A parabolic quantum dot with Rashba coupling and an exchange field

An electron in the continuum plane has H = ½π² + ½r² + ½(σ_xπ_y − σ_yπ_x) − 0.1σ_z, with π = p, Pauli matrices σ and ħ = m = e = 1. Enclose E, the lowest level with J = L_z + σ_z/2 = −1/2.

Bounds, including intermediate ones, are rounded outwards (lower ones down, upper ones up). Relative gaps and percentages come from the printed numbers.

With n₊ and n₋ circular quanta, L_z = n₊ − n₋ and the energy is 1 + n₊ + n₋ − 0.1σ_z. The coupling raises n₊ while turning ↑ to ↓, with the squared element 0.25(n₊ + 1), and raises n₋ while turning ↓ to ↑, with 0.25(n₋ + 1). The sector is a chain with energies aᵢ and bonds bᵢ from i to i + 1:
i | n₊, n₋, spin | aᵢ | bᵢ²
0 | 0, 0, ↓ | 1.1 | 0.25
1 | 0, 1, ↑ | 1.9 | 0.25
2 | 1, 1, ↓ | 3.1 | 0.5
3 | 1, 2, ↑ | 3.9 | 0.5
4 | 2, 2, ↓ | 5.1 | 0.75
5 | 2, 3, ↑ | 5.9 | 0.75
6 | 3, 3, ↓ | 7.1 | 1
7 | 3, 4, ↑ | 7.9 | 1

Read as a gauge field, the coupling costs 0.25, and the diamagnetic inequality gives H ≥ 1 − 0.25 − 0.1 = 0.65.

Cutting the chain gives upper bounds. For lower bounds, Cauchy–Schwarz trades each bond b of the tail for shifts −w and −b²/w of its two sites. If the tail then stays above ε, there are at most as many levels below ε as negative pivots dᵢ = aᵢ − ε − bᵢ²/dᵢ₊₁.

Keep 3 sites, with w alternating between 0.18 and 0.13 from b₂ on. Site 3 becomes 3.9 − 0.13 − 0.5/0.18 ≥ 0.9922, and site 4 becomes 5.1 − 0.18 − 0.5/0.13 ≥ 1.0738. Every two sites these rise by 0.61 and 0.077. At ε = 0.8353:
  d₂ = 2.2647 − 0.18 ≈ 2.0847
  d₁ = 1.0647 − 0.25/2.0847 ≈ 0.944779
  d₀ = 0.2647 − 0.25/0.944779 ≈ 0.000088
With no negative pivots, E ≥ 0.8353. The plain cut at ε = 0.8375 has
  d₂ = 2.2625
  d₁ = 1.0625 − 0.25/2.2625 ≈ 0.952003
  d₀ = 0.2625 − 0.25/0.952003 ≈ −0.00010
With one negative pivot, E ≤ 0.8375.

Keep 6 sites, with w alternating between 0.13 and 0.15 from b₅ on. Site 6 becomes 7.1 − 0.15 − 0.75/0.13 ≥ 1.180769230, and site 7 becomes 7.9 − 0.13 − 1/0.15 ≥ 1.103333333. Every two sites these rise by 0.077 and 0.33. At ε = 0.835492646:
  d₅ = 5.064507354 − 0.13 ≈ 4.934507
  d₄ = 4.264507354 − 0.75/4.934507 ≈ 4.1125165
  d₃ = 3.064507354 − 0.5/4.1125165 ≈ 2.942927295
  d₂ = 2.264507354 − 0.5/2.942927295 ≈ 2.0946084914
  d₁ = 1.064507354 − 0.25/2.0946084914 ≈ 0.94515330716
  d₀ = 0.264507354 − 0.25/0.94515330716 ≈ 0.00000000042
With no negative pivots, E ≥ 0.835492646. The plain cut at ε = 0.835492729 has
  d₅ = 5.064507271
  d₄ = 4.264507271 − 0.75/5.064507 ≈ 4.1164178
  d₃ = 3.064507271 − 0.5/4.1164178 ≈ 2.94304244
  d₂ = 2.264507271 − 0.5/2.94304244 ≈ 2.094615056
  d₁ = 1.064507271 − 0.25/2.094615056 ≈ 0.9451535982
  d₀ = 0.264507271 − 0.25/0.9451535982 ≈ −0.0000000011
With one negative pivot, E ≤ 0.835492729.

In exact arithmetic, with gaps relative to the oscillator energy 1:
sites | first w | lower | upper | relative gap | seconds
1 | 0.27 | 0.82 | 1.11 | 0.29 | 0.03
2 | 0.13 | 0.833 | 0.860 | 0.027 | 0.04
3 | 0.18 | 0.8353 | 0.8375 | 0.0022 | 0.04
4 | 0.13 | 0.835486 | 0.835576 | 9.0e-5 | 0.04
5 | 0.16 | 0.8354924 | 0.8354958 | 3.4e-6 | 0.04
6 | 0.13 | 0.835492646 | 0.835492729 | 8.3e-8 | 0.04

The eigenstate's weights on sites 0 to 5 are about 0.7711, 0.2158, 0.0123, 7.1e-4, 2.1e-5 and 6.4e-7 (uncertified). They give ⟨σ_z⟩ ≈ −0.567. Second-order perturbation theory from site 0 gives 1.1 − 0.25/0.8 ≈ 0.7875, which is below the best lower bound by 4.8% of 1.

The lowest level at six values of J:
J | without the coupling | lower | upper
3/2 | 1.9 | 1.55080 | 1.55081
1/2 | 0.9 | 0.70375 | 0.70376
−1/2 | 1.1 | 0.83549 | 0.83550
−3/2 | 2.1 | 1.65723 | 1.65724
−5/2 | 3.1 | 2.51291 | 2.51292
−7/2 | 4.1 | 3.38828 | 3.38829
Of these, J = 1/2 is the lowest. Any other J has n₊ ≥ 2 or n₋ ≥ 4, so its quanta carry at least 2. Completing squares with a share 0.35 of that energy absorbs the coupling, and leaves at least 1 + 0.65·2 + min(−0.1 − 0.25/0.35, 0.1 − 0.25/0.35) ≥ 1.485, so J = 1/2 is the ground state.